The best shape of cluster for the Hubbard model on the anisotropic triangular lattice at n = 1

Spin-½ electrons move on an infinite two-dimensional lattice. The bond vectors, in the lattice basis, are of two types:
  α (sides): (1,0), (0,1), with t = 1
  β (one diagonal): (1,1), with t = 0.3
Each site has six bonds.

  H = −Σ_bonds t T_ij + Σ_sites U d_i,

with T_ij = Σ_σ (c†_iσ c_jσ + h.c.), n_i = n_i↑ + n_i↓ and d_i = n_i↑ n_i↓. Here U = 4. There is n = 1 electron per site, and e is the ground-state energy per site.

Which of these clusters of five sites gives the highest lower bound on e? Sites are named by position, so 10 is the site at (1,0).
  (a) 00 01 12 23 34
  (b) 01 02 10 11 22
  (c) 00 01 11 21 32
  (d) 00 01 02 11 13
  (e) 01 02 10 11 21
  (f) 01 10 11 12 21
  (g) 00 01 02 10 11
  (h) 00 01 11 12 22
  (i) 00 01 02 11 12

Bounds are rounded outwards (lower ones down, upper ones up), and a tiny safety margin can shift even round values. Gaps come from the printed numbers.

Averaging a ground state over the lattice's symmetries keeps its energy and gives equivalent terms equal means. So if a cluster operator h has the same total coefficient, for each type of term, as one cell of H − μ Σ n_i, then e − μ = ⟨h⟩, which is at least the lowest level λ of h over all sectors of particle number and Sᶻ. Each bound has its own best μ, and a cluster's means refer to a mixture of the lowest states of h with the right density. A cell has two α bonds and one β bond, so with the sites numbered as listed, equal weights are:
cluster | bonds | shape | weight of a bond (α, β) | of a site
(a) | α 12, β 23 34 45 | path | 2, 1/3 | 1/5
(b) | α 12 14 34, β 45 | tree | 2/3, 1 | 1/5
(c) | α 12 23 34, β 13 45 | triangle, two dangling sites | 2/3, 1/2 | 1/5
(d) | α 12 23 24, β 14 35 | triangle, two dangling sites | 2/3, 1/2 | 1/5
(e) | α 12 14 34 45, β 35 | triangle, two dangling sites | 1/2, 1 | 1/5
(f) | α 13 23 34 35, β 14 25 | two triangles | 1/2, 1/2 | 1/5
(g) | α 12 14 23 25 45, β 15 | two triangles, one dangling site | 2/5, 1 | 1/5
(h) | α 12 23 34 45, β 13 24 35 | three triangles | 1/2, 1/3 | 1/5
(i) | α 12 23 24 35 45, β 14 25 | three triangles | 2/5, 1/2 | 1/5

Upper bounds come from trial states. Uncorrelated sites, filled at random so as to minimize just the on-site terms, have energy 0. A Hartree–Fock state in a doubled cell (local spins up to 0.35, hardly any net spin) gives e ≤ −0.7969. Separate strips holding 5/6 of the bonds, in matrix-product states of bond dimension 120, give e ≤ −0.7650. A gap is the distance from a lower bound to −0.7969, relative to the energy 0.7969 gained over the uncorrelated sites.

Each bound is at its best μ. N lists the particle numbers in one optimal mixture, with uncertified probabilities.
cluster | equal weights | optimized weights | gap | N | seconds
(a) | −3.6949 | −3.1648 | 297% | 3 (0.191), 4 (0.102), 5 (0.463), 7 (0.241), others (0.003) | 0.3
(b) | −2.3563 | −2.0370 | 156% | 4 (0.126), 5 (0.748), 6 (0.126) | 0.3
(c) | −2.3161 | −1.9626 | 146% | 4 (0.183), 5 (0.634), 6 (0.183) | 0.5
(d) | −1.9024 | −1.6287 | 104% | 4 (0.155), 5 (0.689), 6 (0.156) | 0.3
(e) | −1.8782 | −1.6206 | 103% | 4 (0.103), 5 (0.794), 6 (0.103) | 0.2
(f) | −1.5244 | −1.4613 | 83% | 5 | 0.1
(g) | −1.5185 | −1.3637 | 71% | 4 (0.135), 5 (0.730), 6 (0.135) | 0.2
(h) | −1.9381 | −1.8148 | 128% | 5 | 0.2
(i) | −1.5237 | −1.3530 | 70% | 4 (0.10), 5 (0.80), 6 (0.10) | 0.3

Cluster (i) is best after optimization, while with equal weights (g) is best. Reweighting helps (a) most, by 0.5301.

The weights of (a), at μ = 2, round to
  h = −2 T_12 − 0.3 T_23 + 1.45 d_1 + 2.55 d_2 − 0.72 n_1 − 1.28 n_2.
With 0, 1, 2, … electrons the lowest levels are about 0.00, −3.04, −5.165, −5.165, −5.165, −5.165, −5.165, −5.165, −5.165, −3.04, 0.00. The proved minimum gives e ≥ −5.1649 + 2 = −3.1649. A separate certificate, not shown, has less rounded coefficients, and its own minimum over all particle numbers gives −3.1648.

The weights of (g), at μ = 2.5, round to
  h = −1.03(T_12 + T_25)/2 − 0.84(T_14 + T_45)/2 − 0.13 T_23 − 0.3 T_15 + 1.68(d_1 + d_5)/2 + 1.52 d_2 + 0.05 d_3 + 0.75 d_4 − 1.05(n_1 + n_5)/2 − 0.88 n_2 − 0.06 n_3 − 0.51 n_4.
The levels are about 0.00, −1.74, −3.25, −3.72, −3.860, −3.864, −3.867, −3.70, −3.23, −2.25, −1.00. The proved minimum gives e ≥ −3.8671 + 2.5 = −1.3671. A separate certificate with less rounded coefficients gives −1.3637.

For (i), at μ = 2.48, h is the sum over rows of the coefficient times the average of the operators.
operators | equal share | mean at equal shares (uncertified) | optimized coefficient, rounded
T_ij on α bonds, total −2:
  T_12 | 1/5 | 1.54 | −0.14
  T_23 | 1/5 | 0.68 | −0.52
  T_24 | 1/5 | 0.72 | −0.51
  T_35 | 1/5 | 1.22 | −0.4
  T_45 | 1/5 | 1.04 | −0.43
T_ij on β bonds, total −0.3:
  T_14 | 1/2 | 0.24 | −0.06
  T_25 | 1/2 | 0.13 | −0.24
d_i, total 4:
  d_1 | 1/5 | 0.18 | 0.05
  d_2 | 1/5 | 0.16 | 1.66
  d_3 | 1/5 | 0.13 | 0.71
  d_4 | 1/5 | 0.11 | 0.75
  d_5 | 1/5 | 0.18 | 0.83
n_i, total −2.48:
  n_1 | 1/5 | 1.07 | 0
  n_2 | 1/5 | 0.95 | −0.97
  n_3 | 1/5 | 0.99 | −0.48
  n_4 | 1/5 | 0.97 | −0.54
  n_5 | 1/5 | 1.02 | −0.49
The levels are about 0.00, −1.76, −3.23, −3.62, −3.830, −3.836, −3.838, −3.67, −3.21, −2.22, −0.96. The proved minimum gives e ≥ −3.8378 + 2.48 = −1.3578. A separate certificate with less rounded coefficients gives −1.3530. Equal weights let ⟨T_12⟩ exceed ⟨T_23⟩ by 0.86, and the optimum brings both to about 0.93.

The gap 0.5561 of (i) splits among the terms of H by the difference of their uncertified means:
term | coefficient per site | mean in the bound | in the best trial state | part of the gap
T_ij on α bonds | −2 | 0.9339 | 0.6598 | 0.548
T_ij on β bonds | −0.3 | 0.1832 | 0.0000 | 0.055
d_i | 4 | 0.1424 | 0.1306 | −0.047

Two shapes can share H, each adding its own λ. Pairing (i) with (f) gives −1.3427, and pairing it with (a), (b), (c), (d), (e), (g) or (h) gains nothing at this precision.

Result: −1.3427 ≤ e ≤ −0.7969, a gap of 68%. The lower bound comes from pairing (i) with (f), by a separate certificate that is not shown.

With U tripled, the optimized bounds become (a) −2.0273, (b) −1.0417, (c) −0.9836, (d) −0.7680, (e) −0.7528, (f) −0.5950, (g) −0.6634, (h) −0.8972 and (i) −0.6641, so now (f) is best.